A particle in a heptomino

A · B
C D E
F G ·

A to G are unit squares. Bound the lowest eigenvalue λ of the continuum −∇² in the lettered region, with ψ = 0 on its walls. Where is the coarse lower bound's slack?

Bounds are rounded outwards (lower ones down, upper ones up). Gaps come from the printed bounds.

Enlarging the region lowers λ, so the enclosing 3×3 box gives λ ≥ π²(1/9 + 1/9) ≥ 2.193. Rounding it into a disc of the same area 7 also lowers it (Faber–Krahn), so λ ≥ 2.4048²π/7 ≥ 2.595. Along a wall-to-wall chord of length ℓ, the kinetic energy is at least π²/ℓ² per unit probability. Summed over the axis-parallel chords through a point, 1/ℓ² is 1/9 + 1/9 = 2/9 in C; 1/9 + 1/4 = 13/36 in D, E and F; 1/4 + 1/4 = 1/2 in G; 1/9 + 1 = 10/9 in A; 1/4 + 1 = 5/4 in B. So λ ≥ 2π²/9 ≥ 2.193.

The inscribed 2×2 rectangle CDFG gives λ ≤ π²/2 ≤ 4.935. A better trial state mixes the normalized ground states of three rectangles, each extended by zero: u₁ on CDFG (2×2, level 4.935), u₂ on ACF (1×3, level 10.97) and u₃ on CDE (3×1, level 10.97). Where they overlap, (∫uᵢuⱼ, ∫∇uᵢ·∇uⱼ) is (0.486, 1.74) for u₁u₂ and u₁u₃; (0.256, 0.563) for u₂u₃. These are rounded to the safe side, and ψ = 10u₁ + u₂ + u₃ has ∫ψ² ≥ 121.952 and ∫|∇ψ|² ≤ 586.166, so λ ≤ 4.807.

Hersch's method gives each shared edge its own number p, and adds p∫ψ² over that edge to the energy on one side and −p∫ψ² on the other, which changes nothing in total. Each square then separates into intervals with these Robin coefficients at their ends (∞ at walls), and λ is at least the lowest square's level. The table gives each interval's two coefficients and its ground state, with rounded constants and coordinates measured within the square, and adds up the exact levels, each rounded down.

square | x ends: ground state | y ends: ground state | level ≥
A | (∞, ∞): sin(πx) | (−2.4, ∞): sinh(2.36(1−y)) | 9.86 − 5.56 = 4.30
B | (∞, ∞): sin(πx) | (−2.4, ∞): sinh(2.36(1−y)) | 9.86 − 5.56 = 4.30
C | (∞, 0.1): sin(1.63x) | (0.2, 2.4): sin(1.25(1−y) + 0.48) | 2.66 + 1.56 = 4.22
D | (−0.1, 1.4): sin(0.892(1−x) + 0.57) | (0.5, ∞): sin(1.84(1−y)) | 0.79 + 3.37 = 4.16
E | (−1.4, ∞): sinh(1.14(1−x)) | (∞, 2.4): sin(2.36y) | −1.31 + 5.58 = 4.27
F | (∞, −0.2): sin(1.43x) | (∞, −0.2): sin(1.43y) | 2.05 + 2.05 = 4.10
G | (0.2, ∞): sin(1.69(1−x)) | (∞, −0.5): sin(1.17y) | 2.85 + 1.35 = 4.20

Hence λ ≥ 4.10, set by F. Subdividing tightens this. Each row below uses the optimal p on its grid for the lower bound, and Rayleigh–Ritz with piecewise biquadratic functions for the upper one. Graded parts grow as 1:3:5:… from both ends.

parts per side | numbers p | functions | lower | upper | gap/upper | time
1 | 7 | 15 | 4.18 | 4.57 | 8.5% | 7 ms
2 equal | 42 | 85 | 4.31 | 4.50 | 4.2% | 10 ms
4 equal | 196 | 393 | 4.398 | 4.483 | 1.9% | 30 ms
8 equal | 840 | 1681 | 4.439 | 4.477 | 0.85% | 80 ms
8 graded | 840 | 1681 | 4.455 | 4.474 | 0.42% | 60 ms
16 graded | 3472 | 6945 | 4.4678 | 4.4731 | 0.12% | 0.4 s

The certificate's 4.10 closes 80% of the gap between Faber–Krahn's 2.595 and the upper bound 4.4731.

With undivided squares, the best p makes all 7 levels equal, and their Lagrange multipliers act as probabilities. On the best trial state the 7 inequalities have a total slack of 4.4731 − 4.18 ≈ 0.29. The shares, uncertified, are:

square | multiplier | trial probability | slack
D | 32.0% | 29.4% | 44.3%
C | 24.9% | 27.0% | 29.4%
G | 20.6% | 21.5% | 6.4%
F | 16.9% | 19.8% | 1.3%
E | 3.6% | 1.4% | 13.9%
A | 1.4% | 0.8% | 4.0%
B | 0.6% | 0.1% | 0.7%